Conditions for an energy difference from 2-RDM bounds: 7 electrons in 6 orbitals of BCl⁻ at 1.80 Å

BCl⁻, with its nuclei 1.80 Å apart along z. We keep 7 electrons in 6 atom-centred combinations of ROHF/cc-pVDZ orbitals of the doublet, and freeze the other 16. They are 1 = sp(B→Cl), 2 = sp(Cl→B), 3 = s(B), 4 = py(Cl), 5 = px(B), 6 = py(B).

H = Σ h_pq E_pq + ½ Σ (pq|rs)(E_pq E_rs − δ_qr E_ps), where E_pq = a_p†a_q + b_p†b_q, and a and b annihilate up and down electrons. Our bounds are for this finite model, defined by these rounded integrals, with h_pq = h_qp, (pq|rs) = (qp|rs) = (rs|pq) and all others zero. All energies are in millihartree.
h11 = −2289, h22 = −2796, h33 = −2012, h44 = −2325, h55 = −1870, h66 = −2019, h12 = −444, h13 = −228, h23 = −49, h46 = −78
(11|11) = 578, (11|22) = 411, (11|33) = 421, (11|44) = 308, (11|55) = 409, (11|66) = 468, (22|22) = 704, (22|33) = 267, (22|44) = 516, (22|55) = 300, (22|66) = 313, (33|33) = 460, (33|44) = 220, (33|55) = 388, (33|66) = 437, (44|44) = 527, (44|55) = 252, (44|66) = 257, (55|55) = 387, (55|66) = 388, (66|66) = 491
(12|12) = 16, (13|13) = 50, (14|14) = 4, (15|15) = 30, (16|16) = 41, (23|23) = 6, (24|24) = 59, (25|25) = 2, (26|26) = 2, (34|34) = 1, (35|35) = 74, (36|36) = 85, (45|45) = 2, (46|46) = 3, (56|56) = 21
(11|12) = 29, (11|13) = 47, (11|23) = 7, (11|46) = 2, (22|12) = 40, (22|13) = 53, (22|23) = −28, (22|46) = 5, (33|12) = −6, (33|13) = −30, (33|23) = 21, (33|46) = −9, (44|12) = 14, (44|13) = 39, (44|23) = −23, (44|46) = −1, (55|12) = 6, (55|13) = 15, (55|23) = 7, (55|46) = −4, (66|12) = 7, (66|13) = 19, (66|23) = 10, (66|46) = −5
(12|13) = 15, (12|23) = −2, (12|46) = 5, (13|23) = −11, (13|46) = 5, (14|16) = 7, (14|24) = 6, (14|26) = 2, (14|36) = 8, (15|35) = 22, (16|24) = 14, (16|26) = 1, (16|34) = 1, (16|36) = 29, (23|46) = −1, (24|26) = 4, (24|34) = −3, (24|36) = 11, (26|36) = 2, (34|36) = −5, (45|56) = −1

Let Δ be the energy of the lowest quartet with 7 electrons less that of the lowest doublet with 7, which is a spin gap within these orbitals. The difference of two lower bounds only estimates Δ. A rigorous window takes each lower bound against the other state's upper bound, so its width is the sum of the two gaps. Which conditions narrow it? The variational 2-RDM (two-electron reduced density matrix) lower bound, or bootstrap, is a semidefinite program. Its unknowns are the one- and two-body moments (expectation values), and it minimizes ⟨H⟩ under conditions that the true state meets. The moments that it finds, the minimizer, need not be those of any state. They can be taken real, and averaged over spin rotations and the changes of orbitals' signs that leave H unchanged. For an open shell, averaging over rotations makes the program smaller but the bound weaker. We start with the sum rules ⟨N⟩ = 7, ⟨E_pq N⟩ = 7⟨E_pq⟩ and ⟨S²⟩ = ¾ for the doublet, or ⟨N⟩ = 7, ⟨E_pq N⟩ = 7⟨E_pq⟩ and ⟨S²⟩ = 15/4 for the quartet, and with ⟨O†O⟩ ≥ 0 for every O that removes two electrons (the P condition), adds two (Q) or moves one (G). At each step we try further conditions, going on to larger ones, up to a limit, if none gains much. We shortlist them by their results, and from that list keep for both states the cheapest that narrows the window at least nine tenths as much as the best. Where a cost differs between the states we give the larger.

For orbital 1, say, α1 = a1†a1, β1 = b1†b1, α1′ = 1 − α1, n1 = E11, m1 = 2 − n1, q1 = n1 − 1, S1 is its spin, and z1 and s1 project on zero and single occupation. Numbers are computed in floating point unless they are called proved. Proved bounds are rounded outwards. Unproved energies and gains can be off by 1 in their last digit, as we round them so that they add up. Working uses the printed numbers, an expectation value given without working uses the unrounded moments, and a 0 may be a small number rounded.

The upper bounds come from trial states. Their main configurations are given as the number of electrons in each orbital, with their weights rounded down.
With 7 electrons, the lowest doublet eigenvector is at −9347.740, with 022210 40.7%, 112210 39.0%, 022111 7.0%, 202210 5.4%, 112111 4.0%, 020212 1.2%.
With 7 electrons, the lowest quartet eigenvector is at −9280.102, with 021211 43.5%, 111211 42.4%, 201211 5.9%, 012211 2.9%, 021112 2.4%, 111112 1.4%.
They put Δ at 67.638.

Step 1. P, Q and G leave gaps of 5.781 and 3.185. So the difference of the two lower bounds has an error of +2.596, and the window on Δ has width 8.966.

We look at the doublet. We show a few of the moments, rounded, in units of 10⁻⁴. We mostly pick ones that differ a lot from the trial state's, or that a test below depends on.
moment | meaning | trial state | minimizer
z3 | s(B) empty | 286 | 349
S1·S2 | spin correlation of sp(B→Cl) and sp(Cl→B) | −3322 | −3396
S1·S5 | spin correlation of sp(B→Cl) and px(B) | 77 | 314
S2·S5 | spin correlation of sp(Cl→B) and px(B) | −82 | −447
S3·S5 | spin correlation of s(B) and px(B) | −14 | 87
E13 | an electron from s(B) to sp(B→Cl) | 182 | 144
E63² | a pair from s(B) to py(B) | −3018 | −3278
Against the trial state, the minimizer changes the terms of H that move no electrons by −1.69. Among the others, it saves most on moving an electron from s(B) to sp(B→Cl) (−2.38), then a pair from s(B) to py(B) (−2.21).

To find the numbered tests, we scan thousands of simple inequalities at the minimizer, and pick a few that it breaks, favouring short ones with a large estimated gain.

Erdahl's T1 condition is ⟨O†O + OO†⟩ ≥ 0 for any sum O of products of three annihilators. The three-body terms cancel.
(1) This tests a diagonal element of T1 on sp(B→Cl), sp(Cl→B) and px(B), with u = a1a2a5, writing (u,v) for ⟨u†v + vu†⟩.
(u,u) = ⟨α1α2α5 + α1′α2′α5′⟩ = ⟨1 − α1 − α2 − α5 + α1α2 + α1α5 + α2α5⟩ = 10000 − 2872 − 7156 − 5007 + 30 + 1547 + 3435 = −23, which is impossible. The trial state gives 15.7.

(2) X = β3′ + β5 − α3′ takes integer values, so X(X − 1) ≥ 0.
⟨½X(X − 1)⟩ = ⟨α3′ − α3′β3′ − α3′β5 + β3′β5⟩ = 354 − 349 − 218 + 160 = −53, which is impossible. The trial state gives 22.8.

We look at the quartet.
moment | meaning | trial state | minimizer
s3 | s(B) singly occupied | 9603 | 9503
S1·S5 | spin correlation of sp(B→Cl) and px(B) | 233 | 364
S2·S3 | spin correlation of sp(Cl→B) and s(B) | −126 | −39
S3·S5 | spin correlation of s(B) and px(B) | 2399 | 2383
E31 | an electron from sp(B→Cl) to s(B) | 661 | 684
Against the trial state, the minimizer changes the terms of H that move no electrons by −2.35. Among the others, it saves most on moving an electron from sp(B→Cl) to s(B) (−1.61), then an electron from py(Cl) to py(B) (−1.05), then an electron from sp(Cl→B) to s(B) (−0.79).

(3) The spin of px(B) can couple to s(B) only while that holds one electron, and S3·S5 is −¾ in a singlet and ¼ in a triplet. So S3·S5 ≤ ¼ s3.
⟨¼ s3 − S3·S5⟩ = ¼(9503) − 2383 = −7.25, which is impossible. The trial state gives 1.8. Mixing in 7.25/9.05 ≈ 80% of the trial state would repair it, so alone it can close at most that much of the gap.

T2 is like T1, but for products of a creator followed by two annihilators. T2′ extends T2 by letting each of its two squares add its own single annihilators, on any of the same orbitals, to O. Braces limit O to some orbitals. Three sets in braces give the orbitals for each of O's three factors. Doublet or quartet limits O to that spin. We can ask that a few orbitals have a positive reduced density matrix, with only the electron numbers and spins that the other orbitals can complete. Its higher moments are new unknowns, shared with any other condition on those orbitals.
A condition's cost is its number of Lagrange multipliers: one for an equation or inequality, and r(r + 1)/2 for each spin block with r rows, which makes 2034 for P, Q and G. Its gain is the rise in the bound when we add it and solve again.
To search for good orbitals for a type of condition, we estimate the gains of many choices for one state, solve with up to three of the most promising, and list the best for that state. Other candidates may just take the orbitals of a numbered test. In all we solve with 15 conditions, and list 9.
condition | cost | doublet's gain | quartet's gain | error | width
(3) alone | 1 | 0.356 | 0.115 | +2.355 | 8.495
T1 on {1}{2}{5} | 4 | 0.166 | 0.000 | +2.430 | 8.800
density matrix of {3,5} | 15 | 0.356 | 0.122 | +2.362 | 8.488
(1) for every choice of orbitals | 20 | 0.192 | 0.000 | +2.404 | 8.774
(3) for every choice of orbitals | 30 | 0.356 | 0.115 | +2.355 | 8.495
T1 on {1,2,3} | 37 | 0.262 | 0.455 | +2.789 | 8.249
T2′ on {3,5} | 81 | 0.346 | 0.000 | +2.250 | 8.620
quartet T1 | 210 | 0.445 | 0.000 | +2.151 | 8.521
quartet T2 on {1,2,3,5} | 300 | 1.528 | 0.117 | +1.185 | 7.321
We keep quartet T2 on {1,2,3,5}, and the gaps become 4.253 and 3.068.

Step 2. The doublet has the larger gap.
moment | meaning | trial state | minimizer
z3 | s(B) empty | 286 | 348
m3n6 | holes in s(B) times electrons in py(B) | 1087 | 1346
S2·S5 | spin correlation of sp(Cl→B) and px(B) | −82 | −258
S3·S5 | spin correlation of s(B) and px(B) | −14 | 138
E63² | a pair from s(B) to py(B) | −3018 | −3279

The negative eigenvalues of the whole T1 matrix, over spin orbitals, add up to −773 in those units, with most weight on products of the orbitals 356 (43%), 136 (7%), 125 (5%) and 133 (5%). Those of T2 add up to −3247, led by 3†35 (14%), 5†36 (7%), 6†12 (4%) and 2†36 (3%).

(4) X = β1 + β2 + β3′ + β5 − α3′ − 1 takes integer values, so X(X − 1) ≥ 0.
⟨½X(X − 1)⟩ = ⟨1 − β1 − β2 + 2 α3′ − β3′ − β5 + β1β2 − β1α3′ + β1β3′ + β1β5 − β2α3′ + β2β3′ + β2β5 − α3′β3′ − α3′β5 + β3′β5⟩ = 10000 − 2864 − 7171 + 2(363) − 363 − 4989 + 36 − 142 + 136 + 1513 − 259 + 259 + 3484 − 348 − 232 + 140 = −74, which is impossible. The trial state gives 40. So alone it can close at most 74/114 ≈ 65% of the gap.

(5) This tests the amplitude for moving an electron from py(Cl) to py(B) with the T1 operators u = b3a5a6, v = b3a4a5 and w = a1b5a6.
(u,u) = ⟨β3α5α6 + β3′α5′α6′⟩ = ⟨β3′ − β3′α5 − β3′α6 + α5α6⟩ = 267
(v,v) = ⟨β3α4α5 + β3′α4′α5′⟩ = ⟨α5 + β3′α4′ − β3′α5 − α4′α5⟩ = 4416
(w,w) = ⟨α1β5α6 + α1′β5′α6′⟩ = ⟨1 − α1 − β5 − α6 + α1β5 + α1α6 + β5α6⟩ = 3235
(u,v) = ⟨a6†a4β3′ − a6†a4α5⟩ = −1217
(u,w) = ⟨−a1†b5†b3a5⟩ = 216
(v,w) = 0
For O = 11u + 3v − w, (O,O) = 121(267) + 9(4416) + 3235 + 66(−1217) − 22(216) − 6(0) = −9788, which is impossible. The trial state gives 4200.

We solve with 17 conditions, and list 7.
condition | cost | doublet's gain | quartet's gain | error | width
(4) alone | 1 | 0.452 | 0.000 | +0.733 | 6.869
(5) with any coefficients | 6 | 0.580 | 0.000 | +0.605 | 6.741
quartet T2 on {4,5,6} | 45 | 0.033 | 0.000 | +1.152 | 7.288
T2′ on {3,5} | 81 | 0.708 | 0.000 | +0.477 | 6.613
density matrix of {1,3,5} | 104 | 1.422 | 0.397 | +0.160 | 5.502
T1 on {3,4,5,6} | 220 | 0.706 | 0.123 | +0.602 | 6.492
T2 on {1,3,5}†{1,2}{1,2,3} | 345 | 0.155 | 0.984 | +2.014 | 6.182
We keep the density matrix of {1,3,5}, and the gaps become 2.831 and 2.671.

Step 3. The doublet has the larger gap. The unit is now 10⁻⁵.
moment | meaning | trial state | minimizer
s1 | sp(B→Cl) singly occupied | 44502 | 45085
S1·S2 | spin correlation of sp(B→Cl) and sp(Cl→B) | −33221 | −33540
S1·S5 | spin correlation of sp(B→Cl) and px(B) | 766 | 2474
S2·S5 | spin correlation of sp(Cl→B) and px(B) | −823 | −2642
E13 | an electron from s(B) to sp(B→Cl) | 1817 | 1721

(6) X = α1 + α2 − β3′ takes integer values, so X(X − 1) ≥ 0.
⟨½X(X − 1)⟩ = ⟨β3′ + α1α2 − α1β3′ − α2β3′⟩ = 3189 + 325 − 1276 − 2287 = −49, which is impossible. The trial state gives 93.

(7) This tests the amplitude for moving a pair from s(B) to sp(B→Cl) with the T1 operators u = a1b1a2, v = a1a2b2 and w = a2a3b3.
(u,u) = ⟨α1β1α2 + α1′β1′α2′⟩ = ⟨1 − α1 − β1 − α2 + α1β1 + α1α2 + β1α2⟩ = 155
(v,v) = ⟨α1α2β2 + α1′α2′β2′⟩ = ⟨1 − α1 − α2 − β2 + α1α2 + α1β2 + α2β2⟩ = 156
(w,w) = ⟨α2α3β3 + α2′α3′β3′⟩ = ⟨α2 − α2α3′ − α2β3′ + α3′β3′⟩ = 70086
(u,v) = ⟨b2†b1 − b2†b1α1 − b2†b1α2⟩ = −23
(u,w) = ⟨a1†b1†b3a3⟩ = −3388
(v,w) = ⟨−a1†b2†b3a3⟩ = −2362
For O = 14u + 10v + w, (O,O) = 196(155) + 100(156) + 70086 + 280(−23) + 28(−3388) + 20(−2362) = −32478, which is impossible. The trial state gives 10703. So alone it can close at most 32478/43181 ≈ 75% of the gap.

We solve with 15 conditions, and list 7.
condition | cost | doublet's gain | quartet's gain | error | width
(7) alone | 1 | 0.135 | 0.000 | +0.025 | 5.367
T1 on {1,2,3} | 37 | 0.273 | 0.400 | +0.287 | 4.829
(6) for every choice of orbitals | 60 | 0.027 | 0.027 | +0.160 | 5.448
T2′ on {1,2} | 81 | 0.000 | 0.000 | +0.160 | 5.502
density matrix of {1,2,3} | 104 | 0.957 | 0.790 | −0.007 | 3.755
T2 on {1,2,3}†{5}{1,2,3} | 216 | 0.177 | 0.669 | +0.652 | 4.656
T2 on {1,3,5}†{1,2,3}{1,2,3} | 423 | 0.134 | 0.914 | +0.940 | 4.454
We keep the density matrix of {1,2,3}, and the gaps become 1.874 and 1.881.

Step 4. The quartet has the larger gap. The unit is now 10⁻⁴.
moment | meaning | trial state | minimizer
S1·S5 | spin correlation of sp(B→Cl) and px(B) | 233 | 281
S1·S6 | spin correlation of sp(B→Cl) and py(B) | 244 | 348
S2·S6 | spin correlation of sp(Cl→B) and py(B) | −161 | −261
E31 | an electron from sp(B→Cl) to s(B) | 661 | 662
E64 | an electron from py(Cl) to py(B) | 1976 | 2016

We solve with 13 conditions, and list 5.
condition | cost | doublet's gain | quartet's gain | error | width
T2′ on {1,2} | 81 | 0.000 | 0.000 | −0.007 | 3.755
T2 on {1,2,3}†{5}{1,2,3} | 216 | 0.311 | 0.498 | +0.180 | 2.946
T1 on {3,4,5,6} | 220 | 0.171 | 0.035 | −0.143 | 3.549
quartet T2 on {1,2,3,6} | 300 | 0.015 | 0.094 | +0.072 | 3.646
density matrix of {1,2,4,5} | 846 | 0.351 | 0.916 | +0.558 | 2.488
We keep the density matrix of {1,2,4,5}, and the gaps become 1.523 and 0.965. The window is narrower, but the two errors cancel less well than before.

Step 5. The doublet has the larger gap.
moment | meaning | trial state | minimizer
q2m3 | excess electrons in sp(Cl→B) times holes in s(B) | 275 | 299
S4·S5 | spin correlation of py(Cl) and px(B) | −43 | −175
S5·S6 | spin correlation of px(B) and py(B) | 41 | 225
E23 | an electron from s(B) to sp(Cl→B) | −58 | −16
E52E53 | electrons from sp(Cl→B) to px(B) and from s(B) to px(B) | 0 | 52

(8) This tests the amplitude for moving two electrons from sp(Cl→B) and s(B) to px(B) with the T1 operators u = a1a2b3 and v = a1a5b5.
(u,u) = ⟨α1α2β3 + α1′α2′β3′⟩ = ⟨β3′ + α1α2 − α1β3′ − α2β3′⟩ = 319 + 36 − 117 − 233 = 5
(v,v) = ⟨α1α5β5 + α1′α5′β5′⟩ = ⟨1 − α1 − α5 − β5 + α1α5 + α1β5 + α5β5⟩ = 10000 − 2858 − 5010 − 5010 + 1468 + 1388 + 72 = 50
(u,v) = ⟨a5†b5†b3a2⟩ = 26
For O = 3u − v, (O,O) = 9(5) + 50 − 6(26) = −61, which is impossible. The trial state gives 84. So alone it can close at most 61/145 ≈ 42% of the gap.

(9) W = 5 S4·S6 − 3 S5·S6 vanishes unless py(B) has an unpaired electron. If only orbital 4 has one too, W ≥ −15/4, and if only 5 has, W ≥ −¾. If both have, W is ½ in the quartet and −4 or 3 in the doublets. So W ≥ −4 s6.
⟨4 s6 + 5 S4·S6 − 3 S5·S6⟩ = 4(1214) + 5(−889) − 3(225) = −264, which is impossible. The trial state gives 187. So alone it can close at most 264/451 ≈ 59% of the gap.

We solve with 27 conditions, and list 11. From a long list like this one we also drop some at random, but never the best of all for that state.
condition | cost | doublet's gain | quartet's gain | error | width
(9) alone | 1 | 0.024 | 0.000 | +0.534 | 2.464
(8) alone | 1 | 0.030 | 0.000 | +0.528 | 2.458
T1 on {1}{2,5}{3,5} | 34 | 0.034 | 0.000 | +0.524 | 2.454
T2 on {4,6}†{5}{4,6} | 46 | 0.078 | 0.010 | +0.490 | 2.400
density matrix of {4,5,6} | 104 | 0.140 | 0.061 | +0.479 | 2.287
T1 on {1,2,3,6} | 220 | 0.026 | 0.331 | +0.863 | 2.131
quartet T2 on {1,3,4,6}†{1,3,4,6}{2,3,4,6} | 820 | 0.200 | 0.003 | +0.361 | 2.285
density matrix of {1,2,3,5} | 846 | 0.567 | 0.024 | +0.015 | 1.897
T1 on {1,2,3,5,6} | 875 | 0.188 | 0.350 | +0.720 | 1.950
all of T1 | 2695 | 0.620 | 0.651 | +0.589 | 1.217
quartet T2 on {1,3,4,5,6}†{1,3,4,5,6}{2,3,4,5,6} | 2850 | 0.347 | 0.014 | +0.225 | 2.127
We keep all of T1, and the gaps become 0.903 and 0.314.

Step 6. The doublet has the larger gap.
moment | meaning | trial state | minimizer
S1·S5 | spin correlation of sp(B→Cl) and px(B) | 77 | 114
S2·S5 | spin correlation of sp(Cl→B) and px(B) | −82 | −114
S5·S6 | spin correlation of px(B) and py(B) | 41 | 68
E13 | an electron from s(B) to sp(B→Cl) | 182 | 166
E23 | an electron from s(B) to sp(Cl→B) | −58 | −35

We solve with 12 conditions, and list 7.
condition | cost | doublet's gain | quartet's gain | error | width
quartet T1 | 210 | 0.000 | 0.000 | +0.589 | 1.217
T2 on {1,2,3}†{5}{1,2,3} | 216 | 0.216 | 0.000 | +0.373 | 1.001
T2′ on {1,2,3}†{5}{1,2,3} | 396 | 0.218 | 0.000 | +0.371 | 0.999
density matrix of {1,2,3,5} | 846 | 0.382 | 0.008 | +0.215 | 0.827
quartet T2 on {1,2,3,4,6} | 1275 | 0.037 | 0.000 | +0.552 | 1.180
T2′ on {1,2,3,5} | 2928 | 0.249 | 0.000 | +0.340 | 0.968
quartet T2 | 4095 | 0.176 | 0.000 | +0.413 | 1.041
We keep the density matrix of {1,2,3,5}, and the gaps become 0.521 and 0.306.

For comparison, P, Q and G would leave 1.771 and 0.774 with all of T1 at a cost of 2695, or 0.124 and 0.113 with all of T2′ at a cost of 30201.

For the member of the multiplet with Sz = S, which S₊ annihilates, instead of the average over rotations, P, Q and G alone would cost 5772 and leave an energy gap of 1.685 for the doublet and 0.007 for the quartet.

For the conditions that we kept, the Lagrange multipliers write H as a constant plus terms with nonnegative expectation values (a sum-of-squares certificate, too long to print). Rounding them and the trial states, checking in exact arithmetic and rounding the result outwards proves −9348.261 ≤ E(doublet) ≤ −9347.739 and −9280.409 ≤ E(quartet) ≤ −9280.102.
So 67.330 ≤ Δ ≤ 68.159.